The transverse-field Ising model on a triangle with a dangling site on each vertex, at Γ = 1

With Pauli matrices on 6 sites, H = C − Γ Σ Xᵢ and C = Σ J ZᵢZⱼ over 6 bonds:
J = 2 on 1–2, 1–3, 2–3
J = 1 on 1–4, 2–5, 3–6
Bound the lowest energy E₀.

Bounds are rounded outwards (lower ones down, upper ones up), and the values g(b) are rounded down before they are summed. Errors come from the printed bounds.

C is least, −5, in 6 configurations, such as {2,3,4} down, which frustrates 2–3. So −5 − 6×1 = −11 ≤ E₀ ≤ −6, the energy with every X = 1. Give each site half of its bonds' energy, of size at most ½Σ|J|. Xᵢ anticommutes with that, so E₀ ≥ −3×√(1² + 0.5²) − 3×√(1² + 2.5²) ≥ −11.432. That ignores frustration. Sharing out only 0.35C, and bounding the rest by C's minimum, E₀ ≥ −0.65×5 − 3×√(1² + 0.175²) − 3×√(1² + 0.875²) ≥ −10.282.

No off-diagonal element is positive, so E₀ ≥ min Hψ/ψ over configurations, for any ψ > 0 (Barta). Take ψ = r^(C/2) with r = 0.74. If flipping site i raises C by 2bᵢ, then Hψ/ψ = Σ g(bᵢ) with g(b) = −b/2 − 0.74ᵇ, which is at least −2.722 at b = 5, −1.906 at 3, −1.24 at 1, −0.852 at −1, −0.968 at −3, −2.007 at −5. The worst configuration at each value of C:
C | configurations | down spins of the worst | Hψ/ψ
−5 | 6 | {2,3,4} | g(5) + 5g(1) ≥ −8.922
−3 | 18 | {2,4} | g(5) + 3g(1) + 2g(−1) ≥ −8.146
−1 | 18 | {1} | g(5) + g(1) + 4g(−1) ≥ −7.37
1 | 6 | {1,4} | g(3) + 5g(−1) ≥ −6.166
3 | 2 | {1,2,3} | 3g(1) + 3g(−3) ≥ −6.624
5 | 6 | {1,2,3,4} | 2g(1) + g(−1) + 2g(−3) + g(−5) ≥ −7.275
7 | 6 | {4} | g(1) + 2g(−1) + g(−3) + 2g(−5) ≥ −7.926
9 | 2 | {} | 3g(−1) + 3g(−5) ≥ −8.577
So Barta's bound is E₀ ≥ −8.922.

The eigenvector certifies −8.09017 ≤ E₀ ≤ −8.09016. It has mean X ≈ 0.79, and weight ≈ 0.42 on the 6 minima of C. Optimized Barta and Rayleigh bounds, with sizes counted after symmetry, and errors from that upper end relative to the 2.09016 that it gains below −6:
  log ψ ∝ C (1 parameter): −8.901 (39%) and −8.007 (4.0%)
  a weight per bond (2 parameters): −8.331 (12%) and −8.057 (1.6%)
  + ZᵢZⱼ at distance 2 (3 parameters): −8.155 (3.1%) and −8.0865 (0.18%)
  + all ZᵢZⱼ (4 parameters): −8.127 (1.8%) and −8.0884 (0.084%)
  + any function of each bᵢ (5 parameters): −8.103 (0.61%) and −8.08983 (0.016%)
Minimizing ⟨H⟩ subject only to ⟨O†O⟩ ≥ 0 needs no enumeration. It gives −8.453 (17%; 14 moments) with O spanned by 1 and single Paulis, −8.339 (12%; 21 moments) with bond ZZ too and −8.0921 (0.093%; 66 moments) with all bond strings.

The two simple lower bounds at other fields, each retuned, with wC shared out among the sites and the rest bounded by C's minimum:
Γ | w | anticommutation ≥ | r | Barta ≥ | E₀ ≤
0.25 | 0.1 | −6.33 | 0.562 | −5.72 | −5.27
3 | 1 | −20.84 | 0.869 | −19.53 | −18.97
10 | 1 | −60.97 | 0.9534 | −60.56 | −60.34